Four particles on a line with contact forces, of masses 2, 1, 2 and ∞

In the 1D continuum (ħ = 1), four particles with masses 2, 1, 2 and ∞ have
H = p₁²/4 + p₂²/2 + p₃²/4 − δ(x₁₂) − 6δ(x₁₃) − δ(x₁₄) − δ(x₂₃) − 6δ(x₂₄) + δ(x₃₄).
E is the bottom of the spectrum, with particle 4 fixed, with no exchange symmetry imposed. Here xᵢⱼ = xᵢ − xⱼ.

Final and intermediate bounds are rounded outwards (lower ones down, upper ones up). Percentage gaps come from the printed bounds.

1. Pairs. If the momentum k is conjugate to a separation x, the lowest level of ak² − gδ(x) is −g²/(4a). A sum of such terms is at least the sum of their minima, and repulsions can be dropped. If each particle splits its kinetic energy equally among its attractive pairs, they get a = 1/4, 5/24, 1/12, 7/24, 1/6, and E ≥ −(1/(1/4) + 36/(5/24) + 1/(1/12) + 1/(7/24) + 36/(1/6))/4 = −3572/35 ≥ −102.06.

2. Local energy. The kinks of ψ = exp(−(2/3)(|x₁₂| + 9|x₁₃| + 3|x₁₄| + |x₂₃| + 9|x₂₄| − 3|x₃₄|)) cancel every δ. With the particles in a given order, ψ decays along each gap at a rate that sums the coefficients across it. Let Q = Σ (change of rate at a particle)²/(its mass). With rates in units of 2/3, Hψ/ψ = −(2/9)Q. Up to symmetry the orders are
1234: rates 13, 22, 9; Q = 13²/2 + 9² + 13²/2 = 250
1243: rates 13, 22, 7; Q = 13²/2 + 9² + 7²/2 = 190
1324: rates 13, 2, 9; Q = 13²/2 + 11²/2 + 7² = 194
1342: rates 13, 2, 11; Q = 13²/2 + 11²/2 + 11² = 266
1423: rates 13, 16, 7; Q = 13²/2 + 9² + 7²/2 = 190
1432: rates 13, 16, 11; Q = 13²/2 + 5²/2 + 11² = 218
2134: rates 11, 22, 9; Q = 11² + 11²/2 + 13²/2 = 266
2143: rates 11, 22, 7; Q = 11² + 11²/2 + 7²/2 = 206
2314: rates 11, 16, 9; Q = 11² + 5²/2 + 7²/2 = 158
2413: rates 11, 2, 7; Q = 11² + 5²/2 + 7²/2 = 158
3124: rates 7, 2, 9; Q = 7²/2 + 5²/2 + 7² = 86
3214: rates 7, 16, 9; Q = 7²/2 + 9² + 7²/2 = 130
By Barta's inequality a worst order, 1342, gives E ≥ −(2/9)·266 = −532/9 ≥ −59.12.

3. The same ψ as a trial state. An order's weight is its relative multiplicity (1 unless marked) over the product of its rates:
Σ weights = 1/2574 + 1/2002 + 1/234 + 1/286 + 1/1456 + 1/2288 + 1/2178 + 1/1694 + 1/1584 + 1/154 + 1/126 + 1/1008 ≤ 0.026885,
Σ weights·Q = 250/2574 + 190/2002 + 194/234 + 266/286 + 190/1456 + 218/2288 + 266/2178 + 206/1694 + 158/1584 + 158/154 + 86/126 + 130/1008 ≥ 4.3578,
so E ≤ −(2/9)·4.3578/0.026885 ≤ −36.02.

Result: −59.12 ≤ E ≤ −36.02. Relative to the trial state's total binding, 36.02, the gaps are 183% (equal shares) and 64.1% (local energy). Orders equivalent to 1342 hold 13.0% of ψ², and those equivalent to 3124, with the largest weight, hold 29.5%.

The same argument bounds each pair of fragments. Their largest Q (0 for one without attraction) add up to one of these values, each shown for one split:
234 and 1: 10² + 4²/2 = 108
134 and 2: 12²/2 + 12²/2 = 144
123 and 4: 10²/2 + 10²/2 = 100
34 and 12: 1²/2 + 1² = 3/2
24 and 13: 9² + 9²/2 + 9²/2 = 162
23 and 14: 1² + 1²/2 + 3²/2 = 6
So the break-up threshold is at least −(2/9)·162 = −36, and the cluster is bound by at least 0.02.

Second case. Four particles with masses 2, 1, 2 and ∞ have
H = p₁²/4 + p₂²/2 + p₃²/4 − 4δ(x₁₂) − 2δ(x₁₃) + δ(x₁₄) − 2δ(x₂₃) − 3δ(x₂₄) − 2δ(x₃₄).

1. Pairs. If each particle splits its kinetic energy equally among its attractive pairs, they get a = 7/24, 5/24, 1/4, 1/6, 1/12, and E ≥ −(16/(7/24) + 4/(5/24) + 4/(1/4) + 9/(1/6) + 4/(1/12))/4 = −3361/70 ≥ −48.02.

2. Local energy. The kinks of ψ = exp(−(1/3)(8|x₁₂| + 6|x₁₃| − 6|x₁₄| + 4|x₂₃| + 9|x₂₄| + 12|x₃₄|)) cancel every δ. With rates in units of 1/3, Hψ/ψ = −(1/18)Q. Up to symmetry the orders are
1234: rates 8, 13, 15; Q = 8²/2 + 5² + 2²/2 = 59
1243: rates 8, 13, 22; Q = 8²/2 + 5² + 22²/2 = 299
1324: rates 8, 18, 15; Q = 8²/2 + 10²/2 + 3² = 91
1342: rates 8, 18, 21; Q = 8²/2 + 10²/2 + 21² = 523
1423: rates 8, 35, 22; Q = 8²/2 + 13² + 22²/2 = 443
1432: rates 8, 35, 21; Q = 8²/2 + 14²/2 + 21² = 571
2134: rates 21, 13, 15; Q = 21² + 8²/2 + 2²/2 = 475
2143: rates 21, 13, 22; Q = 21² + 8²/2 + 22²/2 = 715
2314: rates 21, 35, 15; Q = 21² + 14²/2 + 20²/2 = 739
2413: rates 21, 18, 22; Q = 21² + 4²/2 + 22²/2 = 691
3124: rates 22, 18, 15; Q = 22²/2 + 4²/2 + 3² = 259
3214: rates 22, 35, 15; Q = 22²/2 + 13² + 20²/2 = 611
By Barta's inequality the worst order, 2314, gives E ≥ −(1/18)·739 = −739/18 ≥ −41.06.

3. The same ψ as a trial state.
Σ weights = 1/1560 + 1/2288 + 1/2160 + 1/3024 + 1/6160 + 1/5880 + 1/4095 + 1/6006 + 1/11025 + 1/8316 + 1/5940 + 1/11550 ≤ 0.0030808,
Σ weights·Q = 59/1560 + 299/2288 + 91/2160 + 523/3024 + 443/6160 + 571/5880 + 475/4095 + 715/6006 + 739/11025 + 691/8316 + 259/5940 + 611/11550 ≥ 1.0342,
so E ≤ −(1/18)·1.0342/0.0030808 ≤ −18.64.

Result: −41.06 ≤ E ≤ −18.64. Relative to the trial state's total binding, 18.64, the gaps are 158% (equal shares) and 120% (local energy). Orders equivalent to 2314 hold 2.9% of ψ², and those equivalent to 1234, with the largest weight, hold 20.8%.

The same argument bounds each pair of fragments. Their largest Q (0 for one without attraction) add up to one of these values, each shown for one split:
234 and 1: 13² + 16²/2 = 297
134 and 2: 18²/2 + 12²/2 = 234
124 and 3: 17² + 14²/2 = 387
123 and 4: 14²/2 + 2²/2 + 12² = 244
34 and 12: 12²/2 + 8²/2 + 8² = 168
24 and 13: 9² + 6²/2 + 6²/2 = 117
23 and 14: 4² + 4²/2 = 24
So the break-up threshold is at least −(1/18)·387 = −21.5, which is too low for −18.64 to prove binding.

Third case. Four particles with masses 2, 2, 1 and ∞ have
H = p₁²/4 + p₂²/4 + p₃²/2 − δ(x₁₃) − 2δ(x₁₄) − 2δ(x₂₃) − δ(x₂₄).

1. Pairs. If each particle splits its kinetic energy equally among its attractive pairs, they get a = 3/8, 1/8, 3/8, 1/8, and E ≥ −(1/(3/8) + 4/(1/8) + 4/(3/8) + 1/(1/8))/4 = −40/3 ≥ −13.334.

2. Local energy. The kinks of ψ = exp(−(2/3)(|x₁₃| + 6|x₁₄| + 2|x₂₃| + 3|x₂₄|)) cancel every δ. With rates in units of 2/3, Hψ/ψ = −(2/9)Q. Up to symmetry the orders are
1234: rates 7, 12, 9; Q = 7²/2 + 5²/2 + 3² = 46
1243: rates 7, 12, 3; Q = 7²/2 + 5²/2 + 3² = 46
1324: rates 7, 8, 9; Q = 7²/2 + 1² + 1²/2 = 26
1342: rates 7, 8, 5; Q = 7²/2 + 1² + 5²/2 = 38
1423: rates 7, 4, 3; Q = 7²/2 + 1²/2 + 3² = 34
1432: rates 7, 4, 5; Q = 7²/2 + 1² + 5²/2 = 38
2134: rates 5, 12, 9; Q = 5²/2 + 7²/2 + 3² = 46
2143: rates 5, 12, 3; Q = 5²/2 + 7²/2 + 3² = 46
2314: rates 5, 4, 9; Q = 5²/2 + 1² + 5²/2 = 26
2413: rates 5, 8, 3; Q = 5²/2 + 5²/2 + 3² = 34
3124: rates 3, 8, 9; Q = 3² + 5²/2 + 1²/2 = 22
3214: rates 3, 4, 9; Q = 3² + 1²/2 + 5²/2 = 22
By Barta's inequality a worst order, 1234, gives E ≥ −(2/9)·46 = −92/9 ≥ −10.223.

3. The same ψ as a trial state.
Σ weights = 1/756 + 1/252 + 1/504 + 1/280 + 1/84 + 1/140 + 1/540 + 1/180 + 1/180 + 1/120 + 1/216 + 1/108 = 41/630 ≤ 0.065080,
Σ weights·Q = 46/756 + 46/252 + 26/504 + 38/280 + 34/84 + 38/140 + 46/540 + 46/180 + 26/180 + 34/120 + 22/216 + 22/108 = 229/105 ≥ 2.1809,
so E ≤ −(2/9)·2.1809/0.065080 ≤ −7.446.

Result: −10.223 ≤ E ≤ −7.446. Relative to the trial state's total binding, 7.446, the gaps are 79.1% (equal shares) and 37.3% (local energy). Orders equivalent to 1234 hold 2.0% of ψ², and those equivalent to 1423, with the largest weight, hold 18.3%.

The same argument bounds each pair of fragments. Their largest Q add up to one of these values, each shown for one split:
234 and 1: 5²/2 + 2² = 33/2
134 and 2: 7²/2 + 1² = 51/2
124 and 3: 6²/2 + 3²/2 = 45/2
123 and 4: 1²/2 + 2²/2 + 3² = 23/2
34 and 12: 0
24 and 13: 3²/2 + 1²/2 + 1² = 6
23 and 14: 2²/2 + 2² + 6²/2 = 24
So the break-up threshold is at least −(2/9)·(51/2) ≥ −5.667, and the cluster is bound by at least 1.779.